Bottom of the lowest band, from local energies, in a tetragonal lattice with space group P4₂bc

A particle in the infinite continuum has H = −∇² + V, where

V = 0.6 C₁ + 0.8 C₂ + 0.5 C₃
C₁ = sin 2z
C₂ = cos 2x cos z − cos 2y cos z
C₃ = sin 2x sin y − sin x sin 2y

The coordinates are the phases bᵢ·r of the cell's reciprocal basis, so ∇² = ∂x² + ∂y² + 0.75∂z², with energies in units of ħ²b₁²/2m. Reciprocal vectors G = (h, j, l) have integer entries, and |G|² = h² + j² + 0.75l². Bound the least energy E₀, which is measured from V's mean.

Bounds and percentage ranges are rounded outwards (lower limits down, upper ones up). Percentages come from the printed numbers.

Term by term V ≥ −(0.6×1 + 0.8×2 + 0.5×2) = −3.2, and subdividing the cell proves V ≥ v = −2.09. To improve on E₀ ≥ −2.09, write H = (∇ + ∇S)†·(∇ + ∇S) + ε, with S real and periodic. Here ε = V + ∇²S − |∇S|² is the local energy of exp(−S). The first term is nonnegative and annihilates exp(−S), so min ε ≤ E₀ ≤ max ε (Barta).

Build S from C₁, C₂ and C₃. Each symmetrized wave C below has −∇²C = tC, so its coefficient in ∇Cᵢ·∇Cⱼ is that in CᵢCⱼ times (tᵢ + tⱼ − t)/2.

wave | t | size at most
C₁ | 3 | 1
C₂ | 4.75 | 2
C₃ | 5 | 2
C₄ = cos x cos y | 2 | 1
C₅ = cos 2z | 3 | 1
C₆ = cos 2x + cos 2y | 4 | 2
C₇ = cos 2x sin z − cos 2y sin z | 4.75 | 2
C₈ = sin 2x sin y cos z + sin x sin 2y cos z | 5.75 | 2
C₉ = cos 2x cos 2y | 8 | 1
C₁₀ = sin 2x sin y sin 2z − sin x sin 2y sin 2z | 8 | 2
C₁₁ = cos 3x cos y + cos x cos 3y | 10 | 2
C₁₂ = cos 2x sin 3z − cos 2y sin 3z | 10.75 | 2
C₁₃ = cos 2x cos 2y cos 2z | 11 | 1
C₁₄ = cos 4z | 12 | 1
C₁₅ = sin 3x sin 2y cos z + sin 2x sin 3y cos z | 13.75 | 2
C₁₆ = cos 4x + cos 4y | 16 | 2
C₁₇ = sin 4x sin y cos z + sin x sin 4y cos z | 17.75 | 2
C₁₈ = cos 3x cos 3y | 18 | 1
C₁₉ = cos 4x cos 2z + cos 4y cos 2z | 19 | 2
C₂₀ = cos 4x cos 2y + cos 2x cos 4y | 20 | 2

C₁² = 1/2 − (1/2) C₁₄, so |∇C₁|² = 3/2 + (3/2) C₁₄
C₁C₂ = (1/2) C₇ + (1/2) C₁₂, so ∇C₁·∇C₂ = (3/4) C₇ − (3/4) C₁₂
C₁C₃ = C₁₀, so ∇C₁·∇C₃ = 0
C₂² = 1/2 + (1/2) C₅ − C₉ − C₁₃ + (1/4) C₁₆ + (1/4) C₁₉, so |∇C₂|² = 19/8 + (13/8) C₅ − (3/4) C₉ + (3/4) C₁₃ − (13/16) C₁₆ − (19/16) C₁₉
C₂C₃ = (1/2) C₈ − (1/2) C₁₅ + (1/2) C₁₇, so ∇C₂·∇C₃ = C₈ + C₁₅ − 2 C₁₇
C₃² = 1/2 − (1/2) C₄ − (1/4) C₆ + (1/2) C₁₁ − (1/4) C₁₆ − (1/2) C₁₈ + (1/4) C₂₀, so |∇C₃|² = 5/2 − 2 C₄ − (3/4) C₆ + (3/4) C₁₆ + 2 C₁₈ − (5/4) C₂₀

For S = s₁C₁ + s₂C₂ + s₃C₃, ε has mean −1.5 s₁² − 2.375 s₂² − 2.5 s₃², and its terms include C₁ times 0.6 − 3 s₁, C₂ times 0.8 − 4.75 s₂ and C₃ times 0.5 − 5 s₃.

The coefficients 0.2, 16/95 and 0.1 would make ∇²S cancel V. Tuned for a term-by-term estimate, S = 0.2 C₁ + 0.17 C₂ + 0.1 C₃ gives
ε = −0.1536375 − 0.0075 C₂ + 0.02 C₄ − 0.0469625 C₅ + 0.0075 C₆ − 0.051 C₇ − 0.034 C₈ + 0.021675 C₉ + 0.051 C₁₂ − 0.021675 C₁₃ − 0.06 C₁₄ − 0.034 C₁₅ + 0.01598125 C₁₆ + 0.068 C₁₇ − 0.02 C₁₈ + 0.03431875 C₁₉ + 0.0125 C₂₀.
The waves add up to at most 0.8220 in size, so E₀ ≥ −0.976.

Tuned for the true minimum, S = 0.17 C₁ + 0.15 C₂ + 0.093 C₃ gives
ε = −0.11841 + 0.09 C₁ + 0.0875 C₂ + 0.035 C₃ + 0.017298 C₄ − 0.0365625 C₅ + 0.00648675 C₆ − 0.03825 C₇ − 0.0279 C₈ + 0.016875 C₉ + 0.03825 C₁₂ − 0.016875 C₁₃ − 0.04335 C₁₄ − 0.0279 C₁₅ + 0.0117945 C₁₆ + 0.0558 C₁₇ − 0.017298 C₁₈ + 0.02671875 C₁₉ + 0.01081125 C₂₀.
Subdivision proves −0.417 ≤ ε ≤ 0.24 everywhere.

Since min ε is concave in S, it can be maximized numerically, and then proved by subdivision. The listed waves join S in order of their terms' sizes in the last ε above. The shortfall is measured from the upper end of −0.15214 ≤ E₀ ≤ −0.15213, which Ritz's method and a Schur complement give in 470 fully symmetric functions (the ground state is positive, so it has that symmetry).

waves in S | rounded coefficients of C₁, C₂, C₃ | E₀ ≥ | relative shortfall | time
C₁, C₂ and C₃ | 0.17, 0.15, 0.093 | −0.416 | 173% | 0.1 s
+ C₇, C₁₇ | 0.17, 0.15, 0.10 | −0.394 | 159% | 0.3 s
+ C₈, C₁₂, C₁₅ | 0.16, 0.16, 0.098 | −0.328 | 116% | 0.8 s
+ C₅, C₁₄, C₁₆, C₁₉, C₂₀ | 0.19, 0.17, 0.098 | −0.200 | 31% | 3.0 s
+ C₄, C₆, C₉, C₁₀, C₁₁, C₁₃, C₁₈ | 0.19, 0.17, 0.099 | −0.178 | 17% | 0.8 s
+ 20 more from the previous row's ε | 0.20, 0.17, 0.099 | −0.169 | 11% | 1.7 s

Second-order perturbation theory gives −0.6²×(1/2)/3 − 0.8²×(1/2)/4.75 − 0.5²×(1/2)/5 ≈ −0.15237, which is provably too low, by 0.15% to 0.16% of |E₀|.

Scale V by λ, and compare the first row's bound and relative shortfall with those of the Schur complement on the 10 functions of least t, which lowers λV among the rest to a floor proved afresh for each λ. Barta's bounds use the unrounded coefficients.

λ | E₀ at most | floor of λV | rounded coefficients in S | Barta | Schur
0.25 | −0.00952232 | −0.522 | 0.049, 0.041, 0.025 | −0.02988 (214%) | −0.00952308 (0.0080%)
1 | −0.15213 | −2.09 | 0.17, 0.15, 0.093 | −0.416 (173%) | −0.15300 (0.57%)
4 | −2.27 | −8.35 | 0.41, 0.40, 0.27 | −3.77 (66%) | −3.40 (50%)
16 | −19.6 | −33.4 | 0.87, 0.92, 0.61 | −22.7 (16%) | −31.8 (62%)

Barta's bound is the higher only at λ = 16.